Charge transfer with three strictly correlated electrons on 7 sites of a square lattice

A finite lattice model has three electrons, at most one per site. The sites are A (0,0), B (1,0), C (3,0), D (3,1), E (4,1), F (3,2), G (4,2):

  A B   C
        D E
        F G

The Coulomb pair energy 120/r is rounded to w = 120, 85, 60, 54, 42, 40, 38, 33, 29, 27 at squared distances r² = 1, 2, 4, 5, 8, 9, 10, 13, 17, 20. For 0 ≤ x ≤ 0.7 the mean occupations are ρ = A x, B x, C 0.3, D 0.4, E 0.6, F 0.7 − x, G 1 − x. A plan is a mixture of configurations (lists of occupied sites) with these means, and V(x) is the least mean repulsion of any plan.

The pair energies are
    B  C   D   E   F   G
A 120 40  38  29  33  27
B     60  54  38  42  33
C        120  85  60  54
D            120 120  85
E                 85 120
F                    120

Lower bounds. For a potential u on the sites, let c be the least of repulsion minus summed u over the 35 configurations. Averaging over a plan gives V(x) ≥ c + Σ u_i ρ_i(x), a line of slope u_A + u_B − u_F − u_G. Each u below is optimal at the stated x, and a configuration that attains c is in brackets.
1. At x = 0, u = (0, 19, 84, 175, 175, 175, 179) has c = 150 − 354 = −204 (ADG) and Σuρ = 501.7 − 335x, so V ≥ 297.7 − 335x.
2. At x = 0.7, u = (40, 62, 29, 62, 37, 16, 0) has c = 212 − 164 = 48 (ABD) and Σuρ = 66.9 + 86x, so V ≥ 114.9 + 86x.
3. Lines 1 and 2 cross at x ≈ 0.43, where u = (0, 22, 87, 116, 135, 76, 102) has c = 154 − 222 = −68 (ACE) and Σuρ = 308.7 − 156x, so V ≥ 240.7 − 156x.
4. Lines 1 and 3 cross at x ≈ 0.32, where u = (0, 22, 87, 156, 175, 153, 179) has c = 150 − 335 = −185 (ADG) and Σuρ = 479.6 − 310x, so V ≥ 294.6 − 310x.
5. Lines 2 and 3 cross at x ≈ 0.52, where u = (22, 44, 11, 40, 59, 0, 26) has c = 187 − 125 = 62 (ABE) and Σuρ = 80.7 + 40x, so V ≥ 142.7 + 40x.
6. Lines 1 and 4 cross at x ≈ 0.12, where u = (0, 19, 84, 153, 175, 153, 179) has c = 150 − 332 = −182 (ADG) and Σuρ = 477.5 − 313x, so V ≥ 295.5 − 313x.
7. Lines 2 and 5 cross at x ≈ 0.60, where u = (38, 60, 27, 60, 37, 16, 0) has c = 187 − 135 = 52 (ABE) and Σuρ = 65.5 + 82x, so V ≥ 117.5 + 82x.

Upper bounds. At both ends, and wherever the highest line changes, a plan attains it:
x = 0: 0.3 CFG + 0.3 DEG + 0.3 EFG + 0.1 DFG costs 0.3·234 + 0.3·325 + 0.3·325 + 0.1·325 = 297.7.
Lines 1 and 6, x = 2.2/22 = 0.1: 0.3 CFG + 0.3 DEG + 0.2 EFG + 0.1 ADG + 0.1 BEF costs 0.3·234 + 0.3·325 + 0.2·325 + 0.1·150 + 0.1·165 = 264.2.
Lines 6 and 4, x = 0.9/3 = 0.3: 0.3 ADG + 0.2 BEG + 0.2 CEF + 0.1 BEF + 0.1 CFG + 0.1 DEG costs 0.3·150 + 0.2·191 + 0.2·230 + 0.1·165 + 0.1·234 + 0.1·325 = 201.6.
Lines 4 and 3, x = 53.9/154 = 0.35: 0.35 ADG + 0.3 CEF + 0.25 BEG + 0.05 BDG + 0.05 BEF costs 0.35·150 + 0.3·230 + 0.25·191 + 0.05·172 + 0.05·165 = 186.1.
Lines 3 and 5, x = 98/196 = 0.5: 0.3 ACE + 0.2 ADG + 0.2 BDG + 0.2 BEF + 0.1 BEG costs 0.3·154 + 0.2·150 + 0.2·172 + 0.2·165 + 0.1·191 = 162.7.
Lines 5 and 7, x = 25.2/42 = 0.6: 0.3 ACE + 0.3 BDG + 0.2 ABE + 0.1 ADG + 0.1 BEF costs 0.3·154 + 0.3·172 + 0.2·187 + 0.1·150 + 0.1·165 = 166.7.
Lines 7 and 2, x = 2.6/4 = 0.65: 0.35 BDG + 0.3 ABE + 0.25 ACE + 0.05 ACF + 0.05 ADE costs 0.35·172 + 0.3·187 + 0.25·154 + 0.05·133 + 0.05·187 = 170.8.
x = 0.7: 0.3 ABE + 0.3 ACE + 0.3 BDG + 0.1 ABD costs 0.3·187 + 0.3·154 + 0.3·172 + 0.1·212 = 175.1.
Mixing neighbouring plans attains it in between, so V is exact throughout. Its greatest sag below its end-to-end chord is 50.3, and relative to that the largest gap was 41% with 2 lines, 9.7% with 3, 7.7% with 4, 1.0% with 5 and 0.36% with 6.

At a kink two potentials are optimal, so their difference stops a combination of counts n from fluctuating:
x | slope | in every optimal plan
0.1 | −335 → −313 | n(DF) = 1
0.3 | −313 → −310 | n(BCD) = 1
0.35 | −310 → −156 | 77n(FG) + 40n(DE) = 117
0.5 | −156 → 40 | n(AB) = 1
0.6 | 40 → 82 | 2n(D) − 19n(E) − 21n(G) = −19, and also n(EG) = 1
0.65 | 82 → 86 | n(EFG) = 1
For any bias b between −156 and 40, V(x) − bx is least at x = 0.5.